An electron in a plane on a dipole of charges ±1 at a separation of 0.5: finding a lower bound with a short, complete proof

An electron moves in the xz plane around two fixed point charges on the z axis: A, of charge 1, at z = −0.25, and B, of charge −1, at z = 0.25. Its distances are a from A and b from B. E is the ground-state energy. In atomic units, without the constant Coulomb energy between A and B,
  H = −∇²/2 + V, with V = 1/b − 1/a.
A large variational calculation gives E ≈ −0.32425 (computed), and the continuum starts at 0. The task is to prove a lower bound without a basis set.

Use the elliptic coordinates λ = 2(a + b) and μ = 2(a − b), and let p = λ² − μ², so that λ ≥ 1, −1 ≤ μ ≤ 1 and V = 8μ/p. The lowest state is unique and has no nodes, so it is a function of λ and μ. With Δ = ∇²,
  |∇λ|² = 16(λ² − 1)/p, |∇μ|² = 16(1 − μ²)/p, ∇λ·∇μ = 0, Δλ = 16λ/p, Δμ = −16μ/p.

The local energy of φ = exp(−S) is
  W = Hφ/φ = V + ΔS/2 − |∇S|²/2.
For any state ψ of this form, integration by parts gives ⟨ψ|H − W|ψ⟩ = ∫|∇ψ − ψ∇φ/φ|²/2 ≥ 0, so E ≥ inf W (Barta's inequality). Here S must be finite inside the region. It may have cusps, but no kink across a line, which would add a delta function to W. To be checked by hand, the proof must be short, so allow at most 15 terms in the numerator of W minus a constant, as one fraction in λ and μ. Limits are for ε → 0⁺. Proved bounds are rounded outwards.

A beam search adds simple terms to S one at a time, within that limit, with constants sized from the variational calculation. At each step it keeps up to three forms of S, judged by their gap to the computed E and the length of the numerator, and in all it tries about 35. The steps below retrace the winning form, and show in hindsight that all but the last fall short of the final bound. Each new term is compared with others that are picked afterwards, from those that do clearly worse, or from the best few of those that are too long for the search.

Start with S = αλ + βμ, for which
  W = −8α²(λ² − 1)/p − 8β²(1 − μ²)/p + 8αλ/p + 8(1 − β)μ/p.
A search over simple configurations finds a few that bound inf W from above.
  At λ = 1, μ = ε − 1 (at A), εW tends to C₁ = 4α + 4β − 4, which must not be negative.
  At λ = 1/ε + 1, μ = 1 (far away, on the axis, on the side of B), W tends to W₁ = −8α².
  At λ = 1, μ = −0.5 (between A and B, 0.13 from A), W is W₂ = −8β² + 32α/3 + 16β/3 − 16/3.
So inf W ≤ 2W₁/3 + W₂/3 + C₁/3 = −16α²/3 − 8β²/3 + 44α/9 + 28β/9 − 28/9 = −13/12 − (24α − 11)²/108 − (12β − 7)²/54. Whatever the coefficients, that is at most −1.08.

Some candidates for a term γf, with all the coefficients optimized (computed):
  f | terms in the numerator | best γ | inf W
  λμ | 7 | no gain (meaning under about 1% of what is left to gain)
  μ² | 7 | 0.055 | −0.98
  1/(2 + μ) | 17 | 0.073 | −1.09
  λμ² | 11 | 0.047 | −1.09
  ln(2 + λ) | 11 | 0.53 | −0.55
  λ/(5 + λ) | 17 | 1.2 | −0.56
The winning form has f = ln(2 + λ), for which Δf = (16λ/(2 + λ) − 16(λ² − 1)/(2 + λ)²)/p, so that S = αλ + βμ + γ ln(2 + λ).
The optimum has α ≈ 0.251, β ≈ 0.602 and γ ≈ 0.534. To leave room to round the coefficients, aim for E ≥ −0.57.

Round the coefficients to fractions one at a time, optimizing the rest again. Repeat with larger denominators, and keep the shortest proof found. With S = 0.25λ + 0.6μ + 0.55 ln(2 + λ),
  p(V + 0.57) = 0.57λ² + 8μ − 0.57μ²
  pΔS/2 = 2λ + 4.4λ/(2 + λ) − 4.4(λ² − 1)/(2 + λ)² − 4.8μ
  p|∇S|²/2 = 8(0.25 + 0.55/(2 + λ))²(λ² − 1) + 2.88(1 − μ²)
The variables separate, as p(W + 0.57) = F + G with
  F = 2λ + 0.57λ² + 4.4λ/(2 + λ) − 4.4(λ² − 1)/(2 + λ)² − 8(0.25 + 0.55/(2 + λ))²(λ² − 1)
  G = −2.88 + 3.2μ + 2.31μ²
Numerically, F is lowest near λ = 1.00, at 4.037, and G near μ = −0.69, at −3.988. As p > 0, it is enough to prove F ≥ 4 and G ≥ −4.
Clearing the denominators of F,
  N = 100(2 + λ)²(F − 4) = −278 + 500λ − 204λ² + 8λ³ + 7λ⁴
Put λ = 1 + w, with w ≥ 0. Then
  N = 33 + 144w − 138w² + 36w³ + 7w⁴
    Its terms come closest to cancelling near w = 1.7, so try simple squares, including some that are small there, and choose among them by linear programming:
    = 35w(2 − w)² + 33 + 4w + 2w² + w³ + 7w⁴
Clearing the denominators of G,
  M = 100(4 + G) = 112 + 320μ + 231μ²
Put μ = 1 − 2v, with 0 ≤ v ≤ 1. Then
  M = 663 − 1564v + 924v²
    Its terms come closest to cancelling near v = 0.85, so try simple squares, including some that are small there, and choose among them by linear programming:
    = (15 + 8v)(5 − 6v)² + 288(1 − v)³
In the final forms, every term is a product of squares and of factors that are nonnegative in the allowed ranges, so W ≥ −0.57 everywhere, and E ≥ −0.57.